Sharing out the kinetic energy in H₄³⁺ as a square

Nuclei 1–4, each of charge 1, are fixed in order around a square of side 4 about the origin of the xy plane, with 1 on the x axis. An electron in ℝ³, at distances r₁, …, r₄ from them, has H = −½Δ − 1/r₁ − 1/r₂ − 1/r₃ − 1/r₄ in atomic units. How well do fragments of fewer than 4 nuclei bound its ground energy E from below?

Bounds are rounded outwards (lower ones down, upper ones up). Gaps, and the percentages of them closed, come from the printed bounds.

The point group D₄h makes all 4 sites equivalent. The distances are
site | to 1 | to 2 | to 3 | to 4
1 | 0 | 4 | 5.66 | 4

If H is an average of Hamiltonians with charges on fewer sites, E is at least the average of their ground energies, since H's ground state is a trial state for each of these fragments. If each fragment's weight is shared among its images under D₄h, it's enough to match the total charge 4 on {1–4}. Single atoms do best with charge 4 each, which gives E ≥ −8. For more sites, a search with linear programs picks weights, and charges in steps of 0.25. Pairs are certified in spheroidal coordinates, larger fragments by Birman–Schwinger.

With nearest-neighbour pairs:
−½Δ − 2/r₁ − 2/r₂ (sites 4 apart) ≥ −2.511, weight 1
Its images average to H, so E ≥ −2.511.

With all pairs:
−½Δ − 2/r₁ − 2/r₃ (sites 5.66 apart) ≥ −2.355, weight 1
Its images average to H, so E ≥ −2.355.

With triples:
−½Δ − 1.25/r₁ − 1.25/r₂ − 1.25/r₃ (sites 4, 5.66, 4 apart) ≥ −1.439, weight 2/3
−½Δ − 1.5/r₁ − 1.5/r₂ − 1.5/r₃ ≥ −1.899, weight 1/3
The charges add up: (2/3)(3.75) + (1/3)(4.5) = 4 on {1–4}. So E ≥ −(2/3)(1.439) − (1/3)(1.899) ≥ −1.593.

All 4 nuclei together, with 20 Sturmian shells each, give −1.2908 ≤ E ≤ −1.2882 in 1.1 s. Gaps are measured from −1.2882.
fragments | site sets tried | lower | gap/(−E) | previous gap closed | added time
atoms | 1 | −8 | 521% | – | –
nearest-neighbour pairs | 1 | −2.511 | 95% | 82% | 40 ms
all pairs | 2 | −2.355 | 83% | 13% | 50 ms
triples | 1 | −1.593 | 24% | 71% | 5.0 s

By weight, the chosen pairs are 5.66 apart, against 4.55 over all 6 pairs. Searching again without one pair and its equivalents takes −2.355 to −2.511 for {1,3}. The pair bound lets each fragment choose its own state, with these uncertified moments:
state | ⟨−½Δ⟩ | ⟨1/r⟩ at 1–4
{1,3}, charges 2, 2 | 1.99 | 1.09
all 4 | 0.36 | 0.411
On average they pay 1.99 of kinetic energy for 4.35 of attraction, where the real state pays 0.36 for 1.6.

The nuclei repel by at least 1.353, so the −1.593 from triples, unlike the atoms' bound, puts this geometry above −0.5, the energy of hydrogen and 3 distant bare nuclei.